The mixture A₄B₂ in a one-dimensional trap, with contact forces

Four bosons A of mass 2 and two bosons B of mass 1 move in ℝ, each with p²/2m + ½mx² (ħ = ω = 1). A pair at distance r has V = 0 for AA, V = −3δ(r) for AB and V = 2δ(r) for BB. E is the ground-state energy.

Bounds, including those on the pairs' levels, are rounded outwards (lower ones down, upper ones up); a tiny safety margin can shift even round values. The gap and percentages come from the printed numbers.

The total mass is 8 + 2 = 10. Post's identity makes H − 1/2 a sum of pair terms ½wp² + ½kr² + V, with k = mm′/10 and w = (m + m′)²/(10mm′). For gδ(r) the lowest level is η√(wk), where 2Γ(¾ − η/2)/Γ(¼ − η/2) = −γ and γ = g/(w³k)^¼.
pair | number | k | w | √(wk) | γ | η | level ≥
AA | 6 | 2/5 | 2/5 | 0.4000 | 0 | 0.5000 | 0.1999
AB | 8 | 1/5 | 9/20 | 0.3000 | −8.16497 | −33.3296 | −9.9989
BB | 1 | 1/10 | 2/5 | 0.2000 | 7.071 | 1.3507 | 0.2701
So E ≥ 0.5 + 6 × 0.1999 − 8 × 9.9989 + 0.2701 = −78.0217.

The internal kinetic energy of A₄ and B₂ can be reshared, since any normalized mix of pᵢ − P/N, pⱼ − P′/N′ and two species' relative momentum is conjugate to r, with P and P′ their total momenta. A share s from N bosons of total mass M gives like pairs w = 4s/M, and n unlike pairs √w = Σ√(s(N − 1)²/Mn) + √((M + M′)²/10MM′n). A gives 0.001 (was 4/5) to AA and 0.999 (was 1/5) to AB; B gives 0.999 (was 4/5) to AB and 0.001 (was 1/5) to BB (30 ms to optimize).
pair | w, rounded down | √(wk) | γ | η | level ≥
AA | 0.001 × 1/2 ≥ 0.00050000 | 0.01414 | 0 | 0.5000 | 0.0070
AB | [√(0.999 × 9/64) + √(0.999 × 1/16) + √(5/64)]² ≥ 0.81757 | 0.40437 | −5.217591 | −13.60247 | −5.5005
BB | 0.001 × 2 ≥ 0.0020000 | 0.01414 | 376.1 | 1.4970 | 0.0211
Now E ≥ 0.5 + 6 × 0.0070 − 8 × 5.5005 + 0.0211 = −43.4409.

From above take exp(−½Σar²), with a = 3.8 for AA, 6.2 for AB and −0.36 for BB. A pair has ⟨r²⟩ = (1/2)R and ⟨δ⟩ = 1/√(πR), where R is its resistance in a network of conductances a. Modes within A have stiffness 4 × 3.8 + 2 × 6.2 = 27.6 and within B have stiffness 4 × 6.2 − 2 × 0.36 = 24.08. Energies are rounded up.
pair | R | (1/4)a(1/m + 1/m′) | (1/4)kR | ⟨V⟩ | all such pairs
AA | 2/27.6 ≈ 0.07246 | 0.9500 | 0.0073 | 0 | 5.7438
AB | (3/4)/27.6 + (1/2)/24.08 + 1/49.60 ≈ 0.06810 | 2.3250 | 0.0035 | −6.4859 | −33.2592
BB | 2/24.08 ≈ 0.083056 | −0.1800 | 0.0021 | 3.9154 | 3.7375
With the centre of mass, E ≤ −23.2779.

So −43.4409 ≤ E ≤ −23.2779. The gap 20.1630 is 36% of the trial state's Σ|⟨V⟩| = 55.8, and resharing closed 63% of Post's. Gaussians of the unrounded widths overshoot the reshared levels by totals of 0.0122 for AA, 16.1559 for AB and 3.9024 for BB, leaving 0.0925 for the trial state's extra kinetic energy and rounding. Attraction wins, as E is below the free 3. Without the trap this state has internal energy −23.851 or less, so some of the atoms bind by themselves.

Changing only AB gives:
V for AB | A's share to AB | Post | reshared | upper
3δ(r) | 0.56 | 5.255 | 5.411 | 10.449
−1.5δ(r) | 0.98 | −17.996 | −10.257 | −4.231
−6δ(r) | 0.999 | −318.029 | −175.562 | −102.939